Interstitial ordering on the honeycomb lattice, with a hard core, V₂, V₃ and V₅

The infinite honeycomb lattice consists of the integer points (x, y) with x − y not divisible by 3, with metric R² = x² + xy + y². Each site has an occupation n = 0 or 1, and H = Σ V nᵢnⱼ, counting each pair once, with couplings labelled by symmetry class. No two particles may form a pair of class 1. The particles model guest atoms in one gallery of prismatic sites, ignoring any lower symmetry of the host.

class | R² | example | pairs per site
1 | 1 | (1,0) to (0,1) | 3/2
2 | 3 | (2,0) to (0,1) | 3
3 | 4 | (−1,0) to (1,0) | 3/2
5 | 9 | (−2,0) to (1,0) | 3

Bound the least energy per site E₀ at each filling θ from 0 to close packing, for (V₂, V₃, V₅) = (5, 4, −1), (4, 1, −1), (3, −2, −1), (6, −3, −2), (10, 3, −2), (5, 3, 1), (12, −5, 2) and (8, 4, 3).

With spatial averages θ = ⟨n⟩ and P = ⟨nᵢnⱼ⟩, the energy per site is E = 3V₂P₂ + (3/2)V₃P₃ + 3V₅P₅. An inequality that holds in every state of a small cluster can be averaged over all the cluster's symmetry images. That makes it a linear constraint on these moments in any configuration, periodic or not. Below, a, b, c, … are the values on a cluster's sites, in order, and brackets give the classes of their pairs. Coexisting domains of two structures attain the chord between their points (θ, E). Kanamori's method proves a chord to be E₀ by writing E minus the chord as a sum of nonnegative terms.

For (5, 4, −1), E = 15P₂ + 6P₃ − 3P₅. A search of periodic cells suggests these structures, with moments (θ, P₂, P₃, P₅):
I: the empty lattice; (0, 0, 0, 0); E = 0
II: particles only at (0,1), with periods (3,0), (0,3) (6-site √3×√3 cell); (1/6, 0, 0, 1/6); E = −1/2
III: particles only at (2,0), (0,1), with periods (3,0), (0,3) (6-site √3×√3 cell); (1/3, 1/6, 0, 1/3); E = 3/2
IV: particles only where x − y ≡ 1 mod 3 (2-site cell); (1/2, 1/2, 0, 1/2); E = 6

On the straight row a (−1,0), b (1,0), c (2,0) [bc excluded; ab in class 3; ac in 5], the integer N = b+c−a has ⟨N⟩ = θ and ⟨N²⟩ = 3θ − 2P₃ − 2P₅, so N(N−1) ≥ 0 gives L₁ = θ − P₃ − P₅ ≥ 0.
Chord I–II is exact, as E + 3θ = 3L₁ + 15P₂ + 9P₃ ≥ 0.
On the regular hexagon a (1,0), b (2,0), c (0,1), d (2,1), e (0,2), f (1,2) [ab, ac, bd, ce, df, ef excluded; ad, ae, bc, bf, cf, de in 2; af, be, cd in 3], N = a+b+c+d+e+f has ⟨N⟩ = 6θ and ⟨N²⟩ = 6θ + 12P₂ + 6P₃, so (N−1)(N−2) ≥ 0 gives L₂ = 1 − 6θ + 6P₂ + 3P₃ ≥ 0.
Chord II–III is exact, as E − (12θ − 5/2) = 3L₁ + (5/2)L₂ + (3/2)P₃ ≥ 0.
On a (1,0), b (2,0), c (0,1), d (0,2) [ab, ac, cd excluded; ad, bc in 2; bd in 3], N = a+b+c+d has ⟨N⟩ = 4θ and ⟨N²⟩ = 4θ + 4P₂ + 2P₃, so (N−1)(N−2) ≥ 0 gives L₃ = 1 − 4θ + 2P₂ + P₃ ≥ 0.
Chord III–IV is exact, as E − (27θ − 15/2) = 3L₁ + (15/2)L₃ + (3/2)P₃ ≥ 0.
On (1,0), (0,1) [excluded], L₄ = ⟨(1−a)(1−b)⟩ = 1 − 2θ ≥ 0.
Also 1/2 − θ = (1/2)L₄, so IV is close-packed.

So at chemical potential μ the ground state has θ = 1/6 for −3 < μ < 12 and θ = 1/3 for 12 < μ < 27. A linear program at fixed θ also bounds E₀, starting from the range that the one-site moment leaves each term alone (Fréchet's inequalities). The table gives its bound at the θ of II, III and IV as larger clusters are admitted, and the worst gap there, relative to |E| = 6 of IV.

θ | 1/6 | 1/3 | 1/2 | gap
each term alone (Fréchet) | −1/2 | −1 | −3/2 | 125%
plus L on ≤ 2 sites | −1/2 | −1 | −3/2 | 125%
plus L on ≤ 3 sites | −1/2 | −1 | −3/2 | 125%
plus L on ≤ 4 sites | −1/2 | 3/2 | 6 | 0
plus L on ≤ 6 sites | −1/2 | 3/2 | 6 | 0

For (4, 1, −1), E = 12P₂ + (3/2)P₃ − 3P₅. The candidates are:
I: θ = 0, E = 0
II: θ = 1/6, E = −1/2
V: particles only where 4x − y ≡ 1, 11 mod 12 (8-site cell); (1/4, 0, 1/6, 1/12); E = 0
III: θ = 1/3, E = 1
IV: θ = 1/2, E = 9/2

Chord I–II is exact, as E + 3θ = 3L₁ + 12P₂ + (9/2)P₃ ≥ 0.
Chord II–V is exact, as E − (6θ − 3/2) = 3L₁ + (3/2)L₂ + 3P₂ ≥ 0.
On a (0,−1), b (−1,0), c (1,0), d (2,0), e (−1,1), f (0,1), g (0,2), add these lines, whose means follow the arrows:
  2a + b − (c + d + e + f + g) → −2θ
  2df + ce + cg + eg − (ac + ae + bf) → 2P₂
  dg − bc − 2af → −2P₃
  −(ag + bd) → −2P₅
  de − ad → 0, in a further class 4, with R² = 7
Over 36 allowed states the least sum is −1, so L₅ = 1 − 2θ + 2P₂ − 2P₃ − 2P₅ ≥ 0.
Chord V–III is exact, as E − (12θ − 3) = (3/2)L₂ + (3/2)L₅ ≥ 0.
Chord III–IV is exact, as E − (21θ − 6) = (9/2)L₃ + (3/2)L₅ ≥ 0.
So θ = 1/6 for −3 < μ < 6, θ = 1/4 for 6 < μ < 12 and θ = 1/3 for 12 < μ < 21. At θ = 1/2 the linear program's bound, with Fréchet's inequalities always kept, drops from 9/2 to 3 without L₃ and 15/4 without L₅. No other single L matters there.

For (3, −2, −1), E = 9P₂ − 3P₃ − 3P₅. The candidates are:
I: θ = 0, E = 0
V: θ = 1/4, E = −3/4
VI: particles only where 4x − y ≡ 1, 8, 11, 14, 20 mod 21 (14-site √7×√7 cell); (5/14, 1/7, 1/7, 1/7); E = 3/7
IV: θ = 1/2, E = 3

Chord I–V is exact, as E + 3θ = 3L₁ + 9P₂ ≥ 0.
On the centred triangle a (1,−1), b (1,0), c (2,0), d (0,1) [ab, bc, bd excluded; ac, ad, cd in 2], N = a+b+c+d has ⟨N⟩ = 4θ and ⟨N²⟩ = 4θ + 6P₂, so (N−1)(N−2) ≥ 0 gives L₆ = 1 − 4θ + 3P₂ ≥ 0.
Chord V–VI is exact, as E − (11θ − 7/2) = (3/2)L₅ + 2L₆ ≥ 0.
On a (1,−1), b (−1,0), c (1,0), d (2,0), e (0,1) [ac, cd, ce excluded; ab, ad, ae, be, de in 2; bc in 3; bd in 5], N = a−b+2c+d+e has ⟨N⟩ = 4θ and ⟨N²⟩ = 8θ + 2P₂ − 4P₃ − 2P₅, so (N−1)(N−2) ≥ 0 gives L₇ = 1 − 2θ + P₂ − 2P₃ − P₅ ≥ 0.
Chord VI–IV is exact, as E − (18θ − 6) = 3L₃ + 3L₇ ≥ 0.
So θ = 1/4 for −3 < μ < 11 and θ = 5/14 for 11 < μ < 18. At θ = 1/2 the linear program's bound drops from 3 to 2 without L₃ and 2 without L₇. No other single L matters there.

For (6, −3, −2), E = 18P₂ − (9/2)P₃ − 6P₅. The candidates are:
I: θ = 0, E = 0
II: θ = 1/6, E = −1
V: θ = 1/4, E = −5/4
VI: θ = 5/14, E = 15/14
IV: θ = 1/2, E = 6

Chord I–II is exact, as E + 6θ = 6L₁ + 18P₂ + (3/2)P₃ ≥ 0.
Chord II–V is exact, as E − (−3θ − 1/2) = 6L₁ + (1/2)L₂ + 15P₂ ≥ 0.
On a (0,−1), b (1,−1), c (−1,0), d (1,0), e (2,0), f (−1,1), g (0,1), k (0,2), add:
  a + c − 2(b + e + f + k) − 3(d + g) → −12θ
  3(dk + eg) + 2(bg + df) + be + fk − (ad + cg) → 10P₂
  2ek + bf − (ag + cd) → P₃
  −(ak + ce) → −2P₅
  bk + ef − (ae + ck) → 0, in class 4
Over 52 allowed states the least sum is −3, so L₈ = 3 − 12θ + 10P₂ + P₃ − 2P₅ ≥ 0.
Chord V–VI is exact, as E − ((65/3)θ − 20/3) = (5/2)L₅ + (8/3)L₆ + (1/2)L₈ ≥ 0.
Chord VI–IV is exact, as E − ((69/2)θ − 45/4) = 6L₃ + (3/4)L₅ + (9/2)L₇ ≥ 0.
So θ = 1/6 for −6 < μ < −3, θ = 1/4 for −3 < μ < 65/3 and θ = 5/14 for 65/3 < μ < 69/2. At θ = 1/2 the linear program's bound drops from 6 to 9/2 without L₃ and 9/2 without L₇. No other single L matters there.

For (10, 3, −2), E = 30P₂ + (9/2)P₃ − 6P₅. The candidates are:
I: θ = 0, E = 0
II: θ = 1/6, E = −1
V: θ = 1/4, E = 1/4
III: θ = 1/3, E = 3
VI: θ = 5/14, E = 57/14
IV: θ = 1/2, E = 12

Chord I–II is exact, as E + 6θ = 6L₁ + 30P₂ + (21/2)P₃ ≥ 0.
Chord II–V is exact, as E − (15θ − 7/2) = 6L₁ + (7/2)L₂ + 9P₂ ≥ 0.
Chord V–III is exact, as E − (33θ − 8) = 2L₂ + (3/2)L₅ + (3/2)L₈ ≥ 0.
Chord III–VI is exact, as E − (45θ − 12) = 6L₃ + (3/2)L₅ + (3/2)L₈ ≥ 0.
Chord VI–IV is exact, as E − ((111/2)θ − 63/4) = 12L₃ + (9/4)L₅ + (3/2)L₇ ≥ 0.
So θ = 1/6 for −6 < μ < 15, θ = 1/4 for 15 < μ < 33, θ = 1/3 for 33 < μ < 45 and θ = 5/14 for 45 < μ < 111/2. At θ = 1/2 the linear program's bound drops from 12 to 9 without L₃ and 23/2 without L₇. No other single L matters there.

For (5, 3, 1), E = 15P₂ + (9/2)P₃ + 3P₅. The candidates are:
I: θ = 0, E = 0
VII: particles only where 4x − y ≡ 1, 8 mod 18 (12-site cell); (1/6, 0, 0, 0); E = 0
V: θ = 1/4, E = 1
VIII: particles only where x − y ≡ 1, 5 mod 9 (6-site cell); (1/3, 1/9, 1/9, 0); E = 13/6
IX: particles only where 2x − 5y ≡ 1, 2, 5, 13, 16, 17 mod 24 (16-site cell); (3/8, 1/6, 1/6, 1/12); E = 7/2
X: particles only where 7x − y ≡ 1, 4, 10, 14, 16, 20, 26, 29, 31, 35, 40, 44 mod 45 (30-site cell); (2/5, 2/9, 7/45, 1/9); E = 131/30
XI: particles only at (1,−10), (1,−7), (0,−4), (0,−1), (−10,0), (−7,0), (−4,0), (4,0), (8,0), (11,0), (0,1), (2,1), (5,1), (9,1), (1,3), (1,5), (0,7), (1,8), (0,10), (1,11), (0,13), with periods (3,3), (12,−12) (48-site cell); (7/16, 47/144, 7/72, 1/4); E = 73/12
IV: θ = 1/2, E = 9

Chord I–VII is exact, as E = 15P₂ + (9/2)P₃ + 3P₅ ≥ 0.
On the sites of L₈, add:
  −(a + b + c + d + f + g) → −6θ
  ad + af + bc + be + bg + cg + df + fk → 8P₂
  ag + bf + cd − ek → 2P₃
  ak + ce → 2P₅
Over 52 allowed states the least sum is −1, so L₉ = 1 − 6θ + 8P₂ + 2P₃ + 2P₅ ≥ 0.
Chord VII–V is exact, as E − (12θ − 2) = (1/2)L₂ + (3/2)L₉ ≥ 0.
On a (0,−1), b (1,−1), c (−1,0), d (1,0), e (2,0), f (−1,1), g (0,1), k (2,1), l (0,2), add:
  −(a + b + c + e + f + k + l) − 2(d + g) → −11θ
  ad + af + bc + be + bg + cg + df + dk + dl + eg + fl + kl → 12P₂
  ag + cd + gk → 3P₃
  al + ce + fk → 3P₅
Over 83 allowed states the least sum is −2, so L₁₀ = 2 − 11θ + 12P₂ + 3P₃ + 3P₅ ≥ 0.
Chord V–VIII is exact, as E − (14θ − 5/2) = (1/2)L₂ + L₁₀ ≥ 0.
On a (0,−1), b (1,−1), c (3,−1), d (−1,0), e (1,0), f (2,0), g (0,1), k (0,2), add:
  3d − k − 2(a + b + e + g) − 4(c + f) → −14θ
  2(bf + ce + ek + fg) − 3dg → 5P₂
  2(bc + fk) − 3de → P₃
  2(ac + ck) − ak → 3P₅
  2(af + cg) − bk − 3dk → 0, in class 4
Over 57 allowed states the least sum is −4, so L₁₁ = 4 − 14θ + 5P₂ + P₃ + 3P₅ ≥ 0.
Chord VIII–IX is exact, as E − (32θ − 17/2) = (7/2)L₃ + L₆ + L₁₁ ≥ 0.
Chord IX–X is exact, as E − ((104/3)θ − 19/2) = (13/3)L₃ + (1/2)L₇ + (7/6)L₁₁ ≥ 0.
On (−1,0), (1,0), (0,1) [bc excluded; ac in 2; ab in 3], (b+c−a)(b+c−a−1) ≥ 0 gives L₁₂ = θ − P₂ − P₃ ≥ 0.
On a cluster of 16 sites, optimized weights (not listed), checked on all 2,926 allowed states, give L₁₃ = 1 + 9θ − 20P₂ − 6P₃ + 10P₅ ≥ 0.
Chord X–XI is not proved: E − ((412/9)θ − 2797/198) = (2357/198)L₃ + (173/99)L₇ + (35/33)L₁₂ + (47/99)L₁₃ ≥ 0 falls 2/11 short.
Chord XI–IV is not proved: E − ((140/3)θ − 959/66) = (871/66)L₃ + (31/33)L₇ + (49/11)L₁₂ + (13/33)L₁₃ ≥ 0 falls 13/66 short, at moments (5/11, 4/11, 1/11, 3/11) for which no structure was found.
So θ = 1/6 for 0 < μ < 12, θ = 1/4 for 12 < μ < 14, θ = 1/3 for 14 < μ < 32 and θ = 3/8 for 32 < μ < 104/3. This leaves out the structures next to an unproved chord. At θ = 1/2 the linear program's bound drops from 177/20 to 27/4 without L₃, 35/4 without L₁₂ and 8 without L₁₃. No other single L matters there.

For (12, −5, 2), E = 36P₂ − (15/2)P₃ + 6P₅. The candidates are:
I: θ = 0, E = 0
XII: particles only at (0,1), (2,1), with periods (2,2), (−2,4) (8-site 2×2 cell); (1/4, 0, 1/4, 0); E = −15/8
XIII: particles only at (0,−1), (5,0), (0,1), (2,1), (1,3), (1,5), with periods (3,3), (−3,6) (18-site 3×3 cell); (1/3, 1/9, 2/9, 0); E = 7/3
IX: θ = 3/8, E = 21/4
X: θ = 2/5, E = 15/2
XI: θ = 7/16, E = 601/48
IV: θ = 1/2, E = 21

Chord I–XII is exact, as E + (15/2)θ = (15/2)L₁ + 36P₂ + (27/2)P₅ ≥ 0.
Chord XII–XIII is exact, as E − ((101/2)θ − 29/2) = (43/4)L₆ + (15/4)L₇ + (39/4)P₅ ≥ 0.
On the sites of L₁₁, add:
  2d − (b + e + g + k) − 2(c + f) → −6θ
  2fg + bf + ce + ek − ae − 2dg → 2P₂
  bc + fk − ag − 2de → −P₃
  ac + ck − df → P₅
  cg − dk → 0, in class 4
Over 57 allowed states the least sum is −2, so L₁₄ = 2 − 6θ + 2P₂ − P₃ + P₅ ≥ 0.
Chord XIII–IX is exact, as E − (70θ − 21) = (15/2)L₆ + (1/2)L₇ + (13/2)L₁₄ ≥ 0.
Chord IX–X is exact, as E − (90θ − 57/2) = (15/2)L₃ + 3L₇ + 9L₁₄ ≥ 0.
Chord X–XI is not proved: E − ((1205/9)θ − 9269/198) = (6673/198)L₃ + (1126/99)L₇ + (265/33)L₁₂ + (172/99)L₁₃ ≥ 0 falls 25/33 short.
Chord XI–IV is not proved: E − ((407/3)θ − 3143/66) = (2395/66)L₃ + (322/33)L₇ + (163/11)L₁₂ + (52/33)L₁₃ ≥ 0 falls 26/33 short, at moments (5/11, 4/11, 1/11, 3/11) for which no structure was found.
So θ = 1/4 for −15/2 < μ < 101/2, θ = 1/3 for 101/2 < μ < 70 and θ = 3/8 for 70 < μ < 90. This leaves out the structures next to an unproved chord. At θ = 1/2 the linear program's bound drops from 207/10 to 63/4 without L₃, 561/28 without L₁₂ and 19 without L₁₃. No other single L matters there.

For (8, 4, 3), E = 24P₂ + 6P₃ + 9P₅. The candidates are:
I: θ = 0, E = 0
VII: θ = 1/6, E = 0
XII: θ = 1/4, E = 3/2
VIII: θ = 1/3, E = 10/3
IX: θ = 3/8, E = 23/4
X: θ = 2/5, E = 109/15
XI: θ = 7/16, E = 32/3
IV: θ = 1/2, E = 33/2

Chord I–VII is exact, as E = 24P₂ + 6P₃ + 9P₅ ≥ 0.
Chord VII–XII is exact, as E − (18θ − 3) = 3L₉ + 3P₅ ≥ 0.
Chord XII–VIII is exact, as E − (22θ − 4) = 2L₁₀ + 3P₅ ≥ 0.
Chord VIII–IX is exact, as E − (58θ − 16) = 3L₃ + L₆ + 3L₁₁ ≥ 0.
Chord IX–X is exact, as E − ((182/3)θ − 17) = (13/3)L₃ + (8/3)L₁₁ + L₁₄ ≥ 0.
Chord X–XI is not proved: E − ((272/3)θ − 973/33) = (797/33)L₃ + (133/33)L₇ + (25/11)L₁₂ + (43/33)L₁₃ ≥ 0 falls 16/33 short.
Chord XI–IV is not proved: E − ((280/3)θ − 1013/33) = (925/33)L₃ + (53/33)L₇ + (137/11)L₁₂ + (35/33)L₁₃ ≥ 0 falls 35/66 short, at moments (5/11, 4/11, 1/11, 3/11) for which no structure was found.
So θ = 1/6 for 0 < μ < 18, θ = 1/4 for 18 < μ < 22, θ = 1/3 for 22 < μ < 58 and θ = 3/8 for 58 < μ < 182/3. This leaves out the structures next to an unproved chord. At θ = 1/2 the linear program's bound drops from 321/20 to 99/8 without L₃, 443/28 without L₁₂ and 27/2 without L₁₃. No other single L matters there.

The searches whose results were kept took 2 s.